An exciton in a square quantum well in a magnetic field

An electron and a hole with m_h/m_e = 3 lie between hard walls at z = 0 and 0.5. With p their relative momentum in the plane and r their distance, H = ½(p + A)² − 0.375∂²/∂z_e² − 0.125∂²/∂z_h² − 1/r, and A = (−y, x), in effective atomic units. In the continuum, enclose E, the lowest level with L_z = 0 that is even about the midplane, measured from 2π² + 1.

Bounds are rounded outwards (lower ones down, upper ones up), with the costs Δ rounded down, and θ and the lowest K up. Percentages come from the printed bounds, and the one after “at most” is rounded up.

With ρ the distance in the plane, 1/r ≤ 1/ρ, and dropping the diamagnetic term gives the two-dimensional level n = 1/2, E ≥ −2 − 1, the last term being B(L_z − 1)/2.

Subband n is sin(nπz/0.5). The next six pairs of electron and hole subbands of even parity, (1, 3), (2, 2), (1, 5), (2, 4), (3, 1) and (3, 3), cost 2, 3, 6, 6, 6 and 8 times 2π² more than the lowest, or at least Δ = 39.4, 59.2, 118, 118, 118 and 157. Hydrogen's ground state and the diamagnetic inequality give ⟨1/r⟩ ≤ √(2⟨K⟩) for the whole kinetic energy K. The ratio of that bound to K's excess over the threshold falls as K grows. So in the higher subbands it is greatest at their lowest K, about 60.3, where it's √120.6/39.4 ≤ θ = 0.28. So 0.72Δ is left after the attraction. Let V(ρ) be the elements of 1/r from the lowest subband, with V₁ the diagonal one. Keeping that subband alone, the planar well of depth V₁ bounds E from above. Completing a square with each higher subband's remaining cost gives the deeper well W = V₁ + ΣV²/(0.72Δ), which bounds it from below. The table shows three of the V. Its W sums five, unrounded, and charges the rest of the variance to the sixth Δ.
ρ | 1/ρ | V₁ | V to (1, 3) | V to (2, 2) | V to (1, 5) | variance of 1/r | W | 0.85/ρ + 0.23 + 0.5ρ²
0.02 | 50.0 | 16.0 | −3.3 | 6.4 | −0.069 | 160 | 18.4 | 42.7
0.03 | 33.3 | 13.7 | −2.6 | 4.9 | −0.067 | 78 | 14.9 | 28.6
0.05 | 20.0 | 10.8 | −1.7 | 3.2 | −0.063 | 27 | 11.3 | 17.2
0.08 | 12.5 | 8.34 | −1.1 | 2.0 | −0.055 | 8.2 | 8.51 | 10.9
0.1 | 10.0 | 7.26 | −0.80 | 1.5 | −0.050 | 4.3 | 7.35 | 8.74
0.2 | 5.00 | 4.37 | −0.26 | 0.46 | −0.027 | 0.37 | 4.38 | 4.50
0.3 | 3.33 | 3.10 | −0.11 | 0.19 | −0.014 | 0.063 | 3.10 | 3.11
0.5 | 2.00 | 1.94 | −0.031 | 0.053 | −0.0049 | 0.0049 | 1.94 | 2.06
0.9 | 1.11 | 1.10 | −0.0061 | 0.010 | −0.0011 | 1.9e-4 | 1.10 | 1.58
1 | 1.00 | 0.992 | −0.0045 | 0.0077 | −7.9e-4 | 1.0e-4 | 0.992 | 1.58
The last column is proved to exceed W, so E ≥ −1 − 0.23 − 0.85²/(2·0.5²) ≥ −2.68. The mean squared separation along z is 0.25·(1/6 − 1/π²) ≈ 0.01634, so far out V₁ ≈ 1/ρ − 0.00817/ρ³.

Fine staircases put V₁'s level between −2.0551 and −2.0498, so E ≤ −2.0498. All the V² add up to the variance of 1/r in the lowest subband, so W's sum can stop after a few terms, with the remainder charged to the next Δ:
terms | next Δ | lower | gap/binding | seconds
0 | 39.4 | −2.1182 | 3.3% | 0.6
1 | 59.2 | −2.0981 | 2.4% | 0.6
2 | 118 | −2.0844 | 1.7% | 0.6
3 | 118 | −2.0844 | 1.7% | 0.6
5 | 157 | −2.0816 | 1.6% | 0.6
So one subband misses at most 1.6% of the binding energy, which is taken at the upper bound. The staircases' own error is 17% of the last gap.

The one-subband state has ⟨ρ⟩ ≈ 0.567 and ⟨V₁⟩ ≈ 2.55, and ⟨V²⟩/Δ is 0.13/39.4 ≈ 0.0033 for (1, 3), 0.46/59.2 ≈ 0.0078 for (2, 2), 3.2e-4/118 ≈ 2.7e-6 for (1, 5), 0.047/118 ≈ 4.0e-4 for (2, 4) and 0.13/118 ≈ 0.0011 for (3, 1) (uncertified).

Scaling the width, with each E measured from its own subband:
width | θ | lower | upper | gap/binding
0.15 | 0.083 | −2.48026 | −2.47469 | 0.23%
0.3 | 0.17 | −2.2694 | −2.2552 | 0.63%
0.4 | 0.23 | −2.1658 | −2.1438 | 1.0%
0.5 | 0.28 | −2.0816 | −2.0498 | 1.6%
0.6 | 0.34 | −2.0131 | −1.9687 | 2.3%